Certifying the spin gap of a 12-site piece of the square lattice in the Hubbard model

The sites, with one orbital each, lie on a square grid:

     1   2   3   4
 5   6       7   8
 9  10  11  12

The 14 nearest-neighbour bonds are 1–2–3–4, 5–6, 7–8, 9–10–11–12, 1–6, 3–7, 4–8, 5–9, 6–10 and 7–12. The Hamiltonian is H = −Σ tᵢⱼhᵢⱼ + U Σ nᵢ↑nᵢ↓, where hᵢⱼ = Σσ (c†ᵢσ cⱼσ + h.c.) hops along a bond. The hopping tᵢⱼ is 0.5 on 1–6, 2–3, 7–12 and 10–11, and 1 on the other bonds, with U = 4.

For 10 electrons in this finite lattice model, E(S) is the lowest energy with total spin S. Which spin lies lowest, and by how much?

Bounds are rounded outwards (lower ones down, upper ones up). Gaps and ratios come from the rounded numbers.

The one-electron levels are ±2.118, ±2.042, ±1.149, ±1, ±0.118 and ±0.107, so 10 free electrons close a shell below a gap of 0.011. Site by site, the frontier orbitals are (0.16, −0.16, −0.35, −0.32, 0.32, 0.35, 0.35, 0.32, −0.32, −0.35, −0.16, 0.16) at −0.118 and (0.14, −0.14, −0.32, 0.36, −0.36, 0.32, −0.32, 0.36, −0.36, 0.32, 0.14, −0.14) at −0.107. The table has the first four of the six possible spins.

S | multiplets | free electrons | E(S) ≤ (Lanczos vector)
0 | 169,884 | −12.85 | −7.841
1 | 283,140 | −12.84 | −7.713
2 | 141,570 | −11.74 | −7.168
3 | 30,030 | −10.47 | −6.481

The trial states suggest Δ = E(1) − E(0) ≈ 0.128, but a positive lower bound on Δ needs a lower bound on E(1) above −7.841. We minimize ⟨H⟩ over moments for which ⟨A†B⟩ is a positive semidefinite matrix, and verify the dual solution in interval arithmetic. The sector enters as ⟨A†Z⟩ = 0 for Z = Σnᵢ − 10 and the total Sᶻ − S and S⁺, which annihilate a multiplet's top state. Moments are averaged over the four permutations of the sites that preserve H. Rung 0 draws A and B from 1, cᵢσ, nᵢ, nᵢ↑nᵢ↓, cᵢ↑cᵢ↓ and the spins Sᵢ, and each later rung adds a family, all together with adjoints, spin-rotated images and i ↔ j.

rung | added | moments | seconds | E(0) ≥ | E(1) ≥ | Δ ≥ | Δ ≤
0 | – | 144 and 255 | 0.2 | −12.854 | −12.842 | −5.001 | 5.141
1 | nᵢ↓cᵢ↑ on the 12 sites | 198 and 363 | 0.2 | −9.575 | −9.332 | −1.491 | 1.862
2 | Sᶻᵢcⱼ↑ + S⁻ᵢcⱼ↓ on the 14 bonds | 433 and 848 | 1.4 | −8.623 | −8.457 | −0.616 | 0.910
3 | Sᶻᵢcₖ↑ + S⁻ᵢcₖ↓ on the 16 pairs i, k two bonds apart | 887 and 1834 | 6.5 | −8.281 | −8.192 | −0.351 | 0.568
4 | nᵢcⱼ↑ on the 14 bonds | 1418 and 2921 | 19 | −8.223 | −8.128 | −0.287 | 0.510
5 | c†ⱼ↓cᵢ↑cᵢ↓ on the 14 bonds | 2091 and 4282 | 42 | −8.182 | −8.065 | −0.224 | 0.469

No rung proves Δ > 0: the last leaves 0.352 between the bounds on E(1), which is 2.8 times the expected gap. The differences of each rung's two lower bounds, 0.243, 0.166, 0.089, 0.095 and 0.117 from rung 1 on, are only estimates. At rung 3, a rotation-invariant mixture with only ⟨S²⟩ ≥ 2 has 887 moments and gives E(1) ≥ −8.281, a loss of 0.089. Keeping Sᶻ = 1 but dropping the condition on S⁺ gives −8.192, with no loss at these digits.

Some uncertified moments at rung 5, beside the symmetry-averaged trial states', are:

moment | S = 0, optimum | S = 0, trial | S = 1, optimum | S = 1, trial
⟨Sᶻ₁⟩ | 0.000 | 0.000 | 0.031 | 0.010
⟨Sᶻ₃⟩ | 0.000 | 0.000 | 0.103 | 0.121
⟨Sᶻ₄⟩ | 0.000 | 0.000 | 0.117 | 0.119
⟨h₁₂⟩ | 1.241 | 1.310 | 1.230 | 1.313
⟨h₁₆⟩ | 0.695 | 0.610 | 0.672 | 0.578
⟨h₃₄⟩ | 0.858 | 0.816 | 0.853 | 0.838
⟨h₃₇⟩ | 0.797 | 0.821 | 0.786 | 0.791
⟨h₄₈⟩ | 0.914 | 0.939 | 0.889 | 0.904
electrons per orbital at −0.118 | 1.044 | 0.909 | 0.952 | 0.889
electrons per orbital at −0.107 | 1.019 | 1.022 | 0.935 | 0.892
electrons per orbital at 0.107 | 0.189 | 0.156 | 0.333 | 0.236
electrons per orbital at 0.118 | 0.164 | 0.122 | 0.265 | 0.217

For other values of U the first rungs give these lower bounds on Δ.

U | E(0) ≤ | E(1) ≤ | difference | rung 1 | rung 2 | rung 3
−8 | −43.410 | −37.980 | 5.430 | 3.081 | 3.568 | 3.928
−2 | −18.448 | −17.616 | 0.832 | 0.063 | 0.198 | 0.390
1 | −11.060 | −11.039 | 0.021 | −0.232 | −0.119 | −0.050
2 | −9.683 | −9.616 | 0.067 | −0.702 | −0.309 | −0.145
8 | −6.066 | −5.980 | 0.086 | −2.263 | −0.934 | −0.625
16 | −4.894 | −4.870 | 0.024 | −2.697 | −1.134 | −0.836